Charge transfer with three strictly correlated electrons on 8 sites of a triangular lattice

A finite lattice model has three electrons, at most two per site. Along two unit vectors at 60°, the sites are A (0,0), B (1,0), C (8,0), D (7,1), E (6,2), F (5,3), G (6,3), H (7,3):

  A B             C
                 D
                E
               F G H

The screened pair energy 100 exp(−r/3)/r is rounded to w = 72, 32, 26, 16, 12, 2, 2, 2, 1, 1, 1, 1, 1, 1 at squared distances r² = 1, 3, 4, 7, 9, 37, 39, 43, 49, 52, 57, 63, 64, 79. A pair on one site has w = 110. For 0 ≤ x ≤ 0.6 the mean occupations are ρ = A x, B x, C 0.8 − x, D 0.5, E 0.4, F 0.3, G 0.4, H 0.6 − x. A plan is a mixture of configurations (lists of occupied sites) with these means, and V(x) is the least mean repulsion of any plan.

The pair energies are
    A   B   C   D   E   F   G   H
A 110  72   1   1   1   1   1   1
B     110   1   2   2   2   1   1
C         110  72  26  12  16  16
D             110  72  26  32  26
E                 110  72  72  32
F                     110  72  26
G                         110  72
H                             110

Lower bounds. For a potential u on the sites, let c be the least of repulsion minus summed u over the 112 configurations. Averaging over a plan gives V(x) ≥ c + Σ u_i ρ_i(x), a line of slope u_A + u_B − u_C − u_H. Each u below is optimal at the stated x, and a configuration that attains c is in brackets.
1. At x = 0, u = (0, 1, 86, 110, 104, 84, 94, 54) has c = 34 − 204 = −170 (ADG) and Σuρ = 260.6 − 139x, so V ≥ 90.6 − 139x.
2. At x = 0.6, u = (46, 47, 0, 17, 57, 40, 46, 6) has c = 75 − 150 = −75 (ABE) and Σuρ = 65.3 + 87x, so V ≥ −9.7 + 87x.
3. Lines 1 and 2 cross at x ≈ 0.44, where u = (0, 1, 40, 60, 100, 80, 86, 46) has c = 28 − 140 = −112 (ACE) and Σuρ = 188 − 85x, so V ≥ 76 − 85x.
4. Lines 1 and 3 cross at x ≈ 0.27, where u = (0, 1, 82, 102, 100, 80, 86, 46) has c = 28 − 182 = −154 (ACE) and Σuρ = 242.6 − 127x, so V ≥ 88.6 − 127x.
5. Lines 2 and 3 cross at x ≈ 0.50, where u = (0, 1, 37, 54, 94, 77, 83, 43) has c = 28 − 131 = −103 (ACE) and Σuρ = 176.3 − 79x, so V ≥ 73.3 − 79x.
6. Lines 1 and 4 cross at x ≈ 0.17, where u = (0, 1, 82, 106, 104, 84, 90, 50) has c = 28 − 190 = −162 (ADF) and Σuρ = 251.4 − 131x, so V ≥ 89.4 − 131x.

Upper bounds. At both ends, and wherever the highest line changes, a plan attains it:
x = 0: 0.3 CDG + 0.3 CEH + 0.2 DFH + 0.1 CEG + 0.1 CFH costs 0.3·120 + 0.3·74 + 0.2·78 + 0.1·114 + 0.1·54 = 90.6.
Lines 1 and 6, x = 1.2/8 = 0.15: 0.3 CEH + 0.15 ADG + 0.15 BDG + 0.15 CDF + 0.1 CEG + 0.1 CFH + 0.05 DFH costs 0.3·74 + 0.15·34 + 0.15·35 + 0.15·110 + 0.1·114 + 0.1·54 + 0.05·78 = 69.75.
Lines 6 and 4, x = 0.8/4 = 0.2: 0.3 CEH + 0.2 BDG + 0.1 ADF + 0.1 ADG + 0.1 CDF + 0.1 CEG + 0.1 CFH costs 0.3·74 + 0.2·35 + 0.1·28 + 0.1·34 + 0.1·110 + 0.1·114 + 0.1·54 = 63.2.
Lines 4 and 3, x = 12.6/42 = 0.3: 0.2 ADF + 0.2 BDG + 0.2 CEH + 0.1 ADG + 0.1 BCE + 0.1 CEG + 0.1 CFH costs 0.2·28 + 0.2·35 + 0.2·74 + 0.1·34 + 0.1·29 + 0.1·114 + 0.1·54 = 50.5.
Lines 3 and 5, x = 2.7/6 = 0.45: 0.25 BCE + 0.2 ADF + 0.15 ADG + 0.15 BDG + 0.1 AEG + 0.1 CFH + 0.05 BEH costs 0.25·29 + 0.2·28 + 0.15·34 + 0.15·35 + 0.1·74 + 0.1·54 + 0.05·35 = 37.75.
Lines 5 and 2, x = 83/166 = 0.5: 0.3 ADF + 0.2 BCE + 0.1 ADG + 0.1 AEG + 0.1 BCG + 0.1 BDG + 0.1 BEH costs 0.3·28 + 0.2·29 + 0.1·34 + 0.1·74 + 0.1·18 + 0.1·35 + 0.1·35 = 33.8.
x = 0.6: 0.3 ADF + 0.2 ABE + 0.2 BDG + 0.1 AEG + 0.1 BCE + 0.1 BCG costs 0.3·28 + 0.2·75 + 0.2·35 + 0.1·74 + 0.1·29 + 0.1·18 = 42.5.
Mixing neighbouring plans attains it in between, so V is exact throughout. Its greatest sag below its end-to-end chord is 16.78, and relative to that the largest gap was 56% with 2 lines, 7.4% with 3, 1.7% with 4 and 0.79% with 5.

At a kink two potentials are optimal, so their difference stops a combination of counts n from fluctuating:
x | slope | in every optimal plan
0.15 | −139 → −131 | n(ABEF) = 1
0.2 | −131 → −127 | n(ABC) = 1
0.3 | −127 → −85 | n(CD) = 1
0.45 | −85 → −79 | n(AB) − n(DE) = 0
0.5 | −79 → 87 | n(AB) = 1
For any bias b between −79 and 87, V(x) − bx is least at x = 0.5.